Local energies of the spin-½ Ising AB₂ chain with a field along x

Each cell n ∈ ℤ has spins aₙ, bₙ and cₙ of length ½ (ħ = 1), and

H = Σₙ [aᶻₙbᶻₙ + aᶻₙcᶻₙ + bᶻₙaᶻₙ₊₁ + cᶻₙaᶻₙ₊₁ − 0.75 (aˣₙ + bˣₙ + cˣₙ)].

Bound the ground-state energy per cell, e, by Barta's inequality with Jastrow functions.

Bounds are rounded outwards (lower ones down, upper ones and ⟨H⟩ up), but a fraction's decimal after ≈ is rounded to the nearest. Gaps come from the printed bounds.

No off-diagonal element in the z basis is positive. The ground state is then nonnegative, so for any ψ > 0, e is an average of the local energy Hψ/ψ per cell over configurations, and at least its minimum. A pattern lists the sites in the order a₁, b₁, c₁, a₂, … and repeats.

For ψ = 1 the local energy is −0.125 on ↑↑↑, −1.125 on ↑↑↓, −2.125 on ↑↓↓, −0.625 on ↑↑↑↑↑↓ and −1.625 on ↑↑↓↑↓↓, and a search of all patterns finds nothing lower than −2.125.

For ψ = Πₙ u^(2 (aᶻₙbᶻₙ + cᶻₙaᶻₙ₊₁)) v^(2 bᶻₙcᶻₙ), lowering aᶻₙ multiplies ψ by u^(−2cᶻₙ₋₁ − 2bᶻₙ); lowering bᶻₙ, by u^(−2aᶻₙ) v^(−2cᶻₙ); lowering cᶻₙ, by u^(−2aᶻₙ₊₁) v^(−2bᶻₙ) (with the values before the move).

pattern | local energy | at u = 4/5, v = 5/4
↑↑↑ | 1 − 0.375u⁻² − 0.75u⁻¹v⁻¹ | −0.3359
↑↑↓ | −0.375 − 0.375(u⁻¹v + uv) | −1.3359
↑↓↓ | −1 − 0.75uv⁻¹ − 0.375u² | −1.7200
↑↑↑↑↑↓ | 0.3125 − 0.1875(u⁻² + u⁻¹v + uv) − 0.375u⁻¹v⁻¹ | −0.8359
↑↑↓↑↓↓ | −0.6875 − 0.1875(u⁻¹v + uv + u²) − 0.375uv⁻¹ | −1.5280
↑↑↓↓↓↑ | −0.375u⁻² − 0.75u⁻¹v | −1.7578

Each piece of the local energy depends on at most three consecutive spins, so a configuration is a path through overlapping words, and the lowest is a cycle. The table shows a few, including the lowest from a search of them all, the pattern ↑↑↓↓↓↑, so e ≥ −225/128 ≈ −1.7578.

For ψ = Πₙ u^(2 (aᶻₙbᶻₙ + aᶻₙcᶻₙ + bᶻₙaᶻₙ₊₁ + cᶻₙaᶻₙ₊₁)) v^(2 (bᶻₙcᶻₙ + cᶻₙbᶻₙ₊₁)), lowering aᶻₙ multiplies ψ by u^(−2bᶻₙ₋₁ − 2cᶻₙ₋₁ − 2bᶻₙ − 2cᶻₙ); lowering bᶻₙ, by u^(−2aᶻₙ − 2aᶻₙ₊₁) v^(−2cᶻₙ₋₁ − 2cᶻₙ); lowering cᶻₙ, by u^(−2aᶻₙ − 2aᶻₙ₊₁) v^(−2bᶻₙ − 2bᶻₙ₊₁).

pattern | local energy | at u = 3/4, v = 10/9
↑↑↑ | 1 − 0.375u⁻⁴ − 0.75u⁻²v⁻² | −1.2652
↑↑↓ | −0.375 − 0.375(u⁻²v² + u²v²) | −1.4585
↑↓↓ | −1 − 0.75u²v⁻² − 0.375u⁴ | −1.4604
↑↑↑↑↑↓ | 0.5 − 0.1875(u⁻²v⁻² + u²v²) − 0.75u⁻² | −1.2335
↑↑↓↑↓↓ | −0.5 − 0.1875(u⁻²v² + u²v⁻²) − 0.75u² | −1.4188

With words of five spins, the search finds no cycle below the pattern ↑↓↓, so e ≥ −1.4604.

A matrix-product state of bond dimension 32 gives e ≤ −1.349. Each row below optimizes one factor for every product of z components of its type and of even degree. Distances count places in the order above. The factors printed above were simplified, so a row of the same type can do better. A gap is the distance to −1.349 as a fraction of |e| ≈ 1.349.

products | factors | e ≥ | gap | some lowest patterns | ⟨H⟩ in ψ | time
pairs, distance ≤ 1 | 3 | −1.732 | 28% | ↑↓↓, ↓↑↑, ↑↑↓↓↓↑ | −1.202 | 0.01 s
pairs, distance ≤ 2 | 6 | −1.448 | 7.3% | ↑↑↑, ↑↓↑, ↑↓↓ | −1.315 | 0.02 s
pairs, distance ≤ 3 | 9 | −1.415 | 4.9% | ↑↓↓, ↓↑↑, ↑↑↓↓↓↑ | −1.321 | 0.04 s
pairs, distance ≤ 4 | 12 | −1.405 | 4.2% | ↑↓↓, ↓↑↑, ↓↑↑↓↑↓ | −1.326 | 0.1 s
pairs, distance ≤ 5 | 15 | −1.401 | 3.9% | ↑↓↓, ↓↑↑, ↑↑↑↓↑↑ | −1.324 | 0.3 s
pairs, distance ≤ 6 | 18 | −1.398 | 3.6% | ↑↓↓, ↓↑↑, ↑↑↑↓↑↑ | not computed | 0.7 s
degree ≤ 4, distance ≤ 3 | 12 | −1.402 | 3.9% | ↑↓↓, ↓↑↑, ↓↑↓ | −1.326 | 0.07 s
degree ≤ 4, distance ≤ 4 | 24 | −1.381 | 2.4% | ↑↓↓, ↓↑↑, ↑↑↑↓↓↓ | −1.333 | 0.3 s

So local energies and that state give −1.381 ≤ e ≤ −1.349. The lower bound comes from the optimized factors of the row “degree ≤ 4, distance ≤ 4”, by a separate certificate that is not printed. For comparison, locally translation-invariant density matrices on seven spins give e ≥ −1.363 (0.2 s), a gap of 0.014, which is 2.3 times narrower than the 0.032 of local energies. Altogether, with those density matrices, −1.363 ≤ e ≤ −1.349.